Two-sided bounds on the four lowest S levels of charges −3, −1, +4 with masses 2, 1, ∞

Particles 1, 2 and 3 have charges −3, −1, +4 and masses 2, 1, ∞, and move in continuous space. With ħ = 1,
H = p₁²/4 + p₂²/2 − 12/r₁ − 4/r₂ + 3/r₁₂,
where r₁ and r₂ are measured from particle 3.
The S sector has L = 0 and even parity. Its continuum starts at E∞ = −144, the 1s energy of the pair (1, 3). Enclose its lowest levels E₁ ≤ E₂ ≤ E₃ ≤ E₄, relative to the binding energies Bₖ = E∞ − Eₖ.

Bounds and the final ranges are rounded outwards (lower ends down, upper ends up). Gaps, shortfalls and percentages in the text come from the printed numbers, unless stated otherwise.

Dropping the repulsion. Removing the positive term 3/r₁₂ lowers every level and leaves the hydrogenic energies −144/n₁² − 8/n₂², of which those with both particles above 1s lie in the continuum. So E₁ ≥ −152.000000 (1s1s), E₂ ≥ −146.000000 (1s2s), E₃ ≥ −144.888889 (1s3s), E₄ ≥ −144.500000 (1s4s) and E₅ ≥ −144.320000 (1s5s). Particle 1's orbital is named first. The radial functions begin 1s ∝ exp(−24r₁), 1s ∝ exp(−4r₂), 2s ∝ (1 − 2r₂) exp(−2r₂), 3s ∝ (1 − (8/3)r₂ + 1.19r₂²) exp(−(4/3)r₂) and 4s ∝ (1 − 3r₂ + 2r₂² − (1/3)r₂³) exp(−r₂).

Bazley's projection. Part of the repulsion can be put back: summed over the lowest j of these states, Cauchy–Schwarz gives 1/r₁₂ ≥ Σ |m⟩(D⁻¹)ₘₙ⟨n| with Dₘₙ = ⟨m|r₁₂|n⟩. For 1s1s, 1s2s, 1s3s and 1s4s,
D ≈ [0.382, −0.138, −0.0602, −0.0364; −0.138, 1.50, −0.462, −0.196; −0.0602, −0.462, 3.38, −0.950; −0.0364, −0.196, −0.950, 6.00],
3D⁻¹ ≈ [8.23, 0.866, 0.300, 0.126; 0.866, 2.21, 0.354, 0.133; 0.300, 0.354, 0.989, 0.170; 0.126, 0.133, 0.170, 0.532],
whose diagonal keeps 72%, 75%, 75% and 72% of their mean repulsions 11.5, 2.94, 1.32 and 0.743. Adding such a matrix, unrounded, to the j energies and diagonalizing gives the bounds below, for some of the j tried. States left out keep their energies, and are named in brackets where they set a bound.
j | up to | E₁ ≥ | E₂ ≥ | E₃ ≥ | E₄ ≥ | E₅ ≥
1 | 1s1s | −146.000000 (1s2s) | −144.888889 (1s3s) | −144.500000 (1s4s) | −144.320000 (1s5s) | −144.222223 (1s6s)
2 | 1s2s | −144.888889 (1s3s) | −144.651050 | −144.500000 (1s4s) | −144.320000 (1s5s) | −144.222223 (1s6s)
4 | 1s4s | −144.651812 | −144.320000 (1s5s) | −144.222223 (1s6s) | −144.163266 (1s7s) | −144.140776
5 | 1s5s | −144.651806 | −144.222223 (1s6s) | −144.163266 (1s7s) | −144.141903 | −144.125000 (1s8s)
6 | 1s6s | −144.651799 | −144.163266 (1s7s) | −144.141905 | −144.125000 (1s8s) | −144.098766 (1s9s)
11 | 1s11s | −144.651780 | −144.141905 | −144.060394 | −144.055556 (1s12s) | −144.047338 (1s13s)
14 | 1s14s | −144.651776 | −144.141905 | −144.060394 | −144.035556 (1s15s) | −144.033258
15 | 1s15s | −144.651775 | −144.141905 | −144.060394 | −144.033258 | −144.031250 (1s16s)
17 | 1s17s | −144.651773 | −144.141905 | −144.060394 | −144.033258 | −144.024692 (1s18s)
18 | 1s18s | −144.651772 | −144.141905 | −144.060394 | −144.033258 | −144.022161 (1s19s)
19 | 1s19s | −144.651772 | −144.141905 | −144.060394 | −144.033258 | −144.021018
24 | 1s24s | −144.651770 | −144.141905 | −144.060394 | −144.033258 | −144.021018

Temple and Lehmann. Take the bound on E₅, rounded down, as ρ = −144.0211. No level lies between E₄ and ρ, so (H − E₄)(H + 144.0211) ≥ 0. Any ψ with ⟨H⟩ < −144.0211 and variance σ² then gives E₄ ≥ ⟨H⟩ − σ²/(−144.0211 − ⟨H⟩). Temple's bound uses the fourth Rayleigh–Ritz function, and Lehmann's the function that maximizes the right-hand side, among
ψ = P(Ω) exp(−24r₁ − 0.18r₂) + P(Ω − 1) exp(−24r₁ − 1.6r₂) + P(Ω − 2) exp(−24r₁ − 15r₂),
where each P(n) is any polynomial of degree n in r₁, r₂, r₁₂ (absent for n < 0). For φ = exp(−24r₁ − 0.18r₂), with θᵢ the angle at particle i,
Hφ/φ ≈ −144.02 − 3.82/r₂ + 3/r₁₂,
[H, r₁₂]φ/φ ≈ −1.5/r₁₂ + 12 cos θ₁ + 0.18 cos θ₂,
so a factor 1 + 2r₁₂ cancels φ's pole at r₁₂ = 0. The table gives the Ritz upper bound, that function's variance, the two lower bounds, and the gap from Lehmann to Ritz.
Ω | terms | Ritz | σ² | Temple | Lehmann | gap/B₄ | seconds
1 | 5 | −0.084 | 6920 | – | – | – | 0.01
2 | 15 | −144.0249 | 0.185 | −193 | −144.052 | 0.86 | 0.02
3 | 34 | −144.0301 | 0.0362 | −148.1 | −144.0359 | 0.18 | 0.06
4 | 65 | −144.03123 | 0.00434 | −144.46 | −144.0337 | 0.079 | 0.2
5 | 111 | −144.03144 | 8.56e-4 | −144.115 | −144.0329 | 0.046 | 0.5
6 | 175 | −144.03146 | 5.07e-5 | −144.0364 | −144.03202 | 0.018 | 2
7 | 260 | −144.031463 | 8.28e-6 | −144.03227 | −144.03168 | 0.0069 | 4
Up to Ω = 1 the Ritz value exceeds −144.0211, so no lower bound is given. Interval arithmetic certifies −144.03168 ≤ E₄ ≤ −144.031463, and the upper bound gives the scale B₄ ≈ 0.03146.

A certificate of 11 terms:
ψ = (1 − 0.5r₂ + 0.07r₂² − 0.0027r₂³) exp(−24r₁ − 0.18r₂) + (−0.95 − 0.82r₂ + 0.012r₁₂ − 0.5r₂² − 0.004r₁₂²) exp(−24r₁ − 1.6r₂) + (0.016 + 0.13r₁₂) exp(−24r₁ − 15r₂)
has ⟨H⟩ ≈ −144.02853 and σ² ≈ 5.64e-5. Subtracting 5.64e-5/0.00743 gives E₄ ≥ −144.0362, which is 0.15 B₄ short of the upper bound. Refitting without each term in turn, with unrounded coefficients, multiplies the shortfall by 1.6, 2.0, 2.7, 3.9, 1.5, 1.4, 1.0, 1.2, 1.0, 1.0, 1.0. With so few terms the bound is still weaker than Bazley's −144.033258.

Uncertified moments of three trial functions for E₄, where a cusp is the mean logarithmic slope of ψ at contact:
function | Ritz, Ω = 2 | Lehmann, Ω = 2 | Ritz, Ω = 7
⟨r₁⟩ | 0.06250 | 0.06250 | 0.06250
⟨r₂⟩ | 22.96 | 24.21 | 23.84
⟨r₁₂⟩ | 22.96 | 24.21 | 23.84
⟨1/r₁₂⟩ | 0.1271 | 0.04544 | 0.06301
cusp in r₁ (Kato's value: −24) | −24.00 | −24.00 | −24.00
cusp in r₂ (Kato's value: −4) | −6.414 | −0.9452 | −4.093
cusp in r₁₂ (Kato's value: 2) | 0.101 | 0.235 | 1.96

Level 3. The lower bound on E₄, rounded down, now serves as ρ = −144.0317, with
ψ = P(Ω) exp(−24r₁ − 0.24r₂) + P(Ω − 1) exp(−24r₁ − 1.9r₂) + P(Ω − 2) exp(−24r₁ − 15r₂). Its first term has Hφ/φ ≈ −144.03 − 3.76/r₂ + 3/r₁₂.
Ω | terms | Ritz | σ² | Temple | Lehmann | gap/B₃ | seconds
1 | 5 | −143.792 | 8.20 | – | – | – | 0.01
2 | 15 | −144.0515 | 0.0519 | −146.7 | −144.072 | 0.37 | 0.03
3 | 34 | −144.0555 | 0.0247 | −145.1 | −144.0569 | 0.025 | 0.07
4 | 65 | −144.05602 | 0.00165 | −144.124 | −144.05670 | 0.012 | 0.2
5 | 111 | −144.05606 | 3.16e-4 | −144.070 | −144.05657 | 0.0091 | 0.6
6 | 175 | −144.05606 | 3.23e-5 | −144.0574 | −144.05637 | 0.0055 | 2
7 | 260 | −144.05606 | 1.05e-5 | −144.05650 | −144.05623 | 0.0030 | 4
Up to Ω = 1 the Ritz value exceeds −144.0317, so no lower bound is given. So −144.05623 ≤ E₃ ≤ −144.05606, and the upper bound gives the scale B₃ ≈ 0.05606.

A certificate of 10 terms:
ψ = (1 − 0.698r₂ + 0.154r₂² − 0.00951r₂³ − 0.000000598r₂r₁₂²) exp(−24r₁ − 0.24r₂) + (−1.02 − 0.865r₂ − 0.582r₂²) exp(−24r₁ − 1.9r₂) + (0.0161 + 0.133r₂) exp(−24r₁ − 15r₂)
has ⟨H⟩ ≈ −144.039700 and σ² ≈ 1.375e-4. Subtracting 1.375e-4/0.008 gives E₃ ≥ −144.05689, which is 0.015 B₃ short of the upper bound. Refitted without each term in turn, the shortfall grows by factors of 2.5, 3.9, 7.3, 16, 1.0, 2.4, 2.1, 1.4, 1.0, 1.0.

Lehmann's bound on E₃ at Ω = 5, with other proved values of ρ, each rounded down, and its shortfall from the upper bound −144.05606:
level that ρ bounds, and how | ρ | E₃ ≥ | shortfall/B₃
E₄, Bazley, j = 11 | −144.055556 | −144.125 | 1.2
E₄, Bazley, j = 24 | −144.0333 | −144.05821 | 0.038
E₄, as above | −144.0317 | −144.05657 | 0.0091

Level 2. The lower bound on E₃, rounded down, now serves as ρ = −144.0563, with
ψ = P(Ω) exp(−24r₁ − 0.36r₂) + P(Ω − 1) exp(−24r₁ − 2.3r₂) + P(Ω − 2) exp(−24r₁ − 15r₂). Its first term has Hφ/φ ≈ −144.06 − 3.64/r₂ + 3/r₁₂.
Ω | terms | Ritz | σ² | Temple | Lehmann | gap/B₂ | seconds
1 | 5 | −144.1149 | 0.162 | −146.9 | −144.24 | 0.99 | 0.02
2 | 15 | −144.1254 | 0.126 | −146.0 | −144.1352 | 0.077 | 0.02
3 | 34 | −144.12665 | 0.0343 | −144.62 | −144.12756 | 0.0072 | 0.05
4 | 65 | −144.12671 | 0.00318 | −144.172 | −144.12751 | 0.0063 | 0.2
5 | 111 | −144.12672 | 5.04e-4 | −144.1339 | −144.12738 | 0.0052 | 0.6
6 | 175 | −144.12672 | 9.00e-5 | −144.1280 | −144.12710 | 0.0030 | 2
7 | 260 | −144.12672 | 3.19e-5 | −144.12718 | −144.12691 | 0.0015 | 4
At Ω = 2, by the unrounded values, Lehmann gives up about 0.044 in ⟨H⟩ to cut σ² from 0.126 to 0.00134. So −144.12691 ≤ E₂ ≤ −144.12672, and the upper bound gives the scale B₂ ≈ 0.1267.

A certificate of 9 terms:
ψ = (1 − 0.88r₂ − 0.004r₁₂ + 0.0011r₂r₁₂ + 0.049r₂³ − 0.00000009r₁r₂²) exp(−24r₁ − 0.36r₂) + (−1 − r₂ − 0.6r₂²) exp(−24r₁ − 2.3r₂)
has ⟨H⟩ ≈ −144.072192 and σ² ≈ 8.808e-4. Subtracting 8.808e-4/0.015892 gives E₂ ≥ −144.12762, which is 0.0071 B₂ short of the upper bound. Refitted without each term in turn, the shortfall grows by factors of 1.7, 4.4, 1.1, 1.1, 71, 1.0, 1.7, 1.3, 1.1.

Where the slack in E₂ is. By quadrature, each range of the larger distance holds these shares of the Ritz function's probability and variance:
max(r₁, r₂) | probability at Ω = 5 | σ² at Ω = 2 | σ² at Ω = 5
below 0.02 | < 0.1% | 2.9% | 1.7%
0.02 to 0.4 | 0.7% | 88.7% | 91.6%
0.4 to 6 | 54.5% | 8.1% | 6.0%
6 to 10 | 39.3% | 0.1% | 0.4%
above 10 | 5.5% | 0.2% | 0.3%

Level 1. The lower bound on E₂, rounded down, now serves as ρ = −144.127, with
ψ = P(Ω) exp(−24r₁ − 2r₂) + P(Ω − 1) exp(−24r₁ − 5.4r₂) + P(Ω − 2) exp(−24r₁ − 15r₂). Its first term has Hφ/φ ≈ −146 − 2/r₂ + 3/r₁₂.
Ω | terms | Ritz | σ² | Temple | Lehmann | gap/B₁ | seconds
0 | 1 | −144.06 | 11.5 | – | – | – | 0.01
1 | 5 | −144.47 | 1.96 | −150.2 | −147.9 | 6.7 | 0.01
2 | 15 | −144.50 | 0.512 | −145.9 | −144.97 | 0.91 | 0.02
3 | 34 | −144.513 | 0.0761 | −144.72 | −144.577 | 0.12 | 0.06
4 | 65 | −144.51397 | 0.00698 | −144.533 | −144.5215 | 0.015 | 0.2
5 | 111 | −144.51399 | 0.00121 | −144.5172 | −144.5156 | 0.0031 | 0.5
6 | 175 | −144.513998 | 3.62e-4 | −144.51494 | −144.51449 | 9.6e-4 | 1
7 | 260 | −144.513999 | 1.45e-4 | −144.51438 | −144.51420 | 3.9e-4 | 4
Up to Ω = 0 the Ritz value exceeds −144.127, so no lower bound is given. At Ω = 2, by the unrounded values, Lehmann gives up about 0.027 in ⟨H⟩ to cut σ² from 0.512 to 0.173. So −144.51420 ≤ E₁ ≤ −144.513999, and the upper bound gives the scale B₁ ≈ 0.5140.

A certificate of 8 terms:
ψ = (r₂ + 0.78r₁₂ − 0.91r₂r₁₂ + r₂²r₁₂ − 0.37r₂r₁₂²) exp(−24r₁ − 2r₂) + (0.46 + 0.13r₁r₁₂ − 1.9r₁₂²) exp(−24r₁ − 5.4r₂)
has ⟨H⟩ ≈ −144.480 and σ² ≈ 0.203. Subtracting 0.203/0.353 gives E₁ ≥ −145.06, which is 1.1 B₁ short of the upper bound. Refitted without each term in turn, the shortfall grows by factors of 5.4, 2.4, 2.3, 4.0, 2.0, 4.1, 1.0, 1.6. With so few terms the bound is still weaker than Bazley's −144.651770.

What mattered for E₁. With the space at Ω = 5 restricted in one way at a time, the unrounded bounds lie this far from the unrounded Ritz value at Ω = 7, in units of B₁:
restriction | terms | Ritz above | Lehmann below
full space | 111 | 2.4e-6 | 0.0030
without exp(−24r₁ − 5.4r₂) | 76 | 4.9e-5 | 0.0097
without exp(−24r₁ − 15r₂) | 91 | 8.3e-6 | 0.018
no r₁₂ in P | 46 | 0.0054 | 0.37
even powers of r₁₂ in P | 69 | 7.3e-4 | 0.33
P linear in r₁₂ | 77 | 9.6e-5 | 0.16
P quadratic in r₁₂ | 96 | 5.2e-6 | 0.016
exact cusps for each exponential | 69 | 3.2e-5 | 0.031

Bazley's slack. At j = 24, with an eigenvector of about 0.724 1s2s − 0.687 1s1s − 0.066 1s3s + 0.0039 1s5s + …, the bound E₁ ≥ −144.651770 falls short of the best upper bound by 0.27 B₁. By the unrounded bounds, adding the single state 2s2s recovers 0.0034% of the shortfall, 2p2p 1.9%, 2p3p 0.060% and 3p2p 0.29%. Adding 2s3s or 3s2s recovers under 0.001%. These gains needn't add, and these states together recover 2.5%.

What follows. Far out, particle 2 feels −1/r, so B = 0.5/ν² defines an effective quantum number ν. The last 3 columns show how far each lower bound falls short of the best upper one, divided by that level's scale.
k | Bₖ | ν | no repulsion | Bazley | Lehmann
1 | 0.513999 to 0.514200 | 0.986 to 0.987 | 15 | 0.27 | 3.9e-4
2 | 0.12672 to 0.12691 | 1.984 to 1.987 | 15 | 0.12 | 0.0015
3 | 0.05606 to 0.05623 | 2.981 to 2.987 | 15 | 0.077 | 0.0030
4 | 0.031463 to 0.031680 | 3.97 to 3.99 | 15 | 0.057 | 0.0069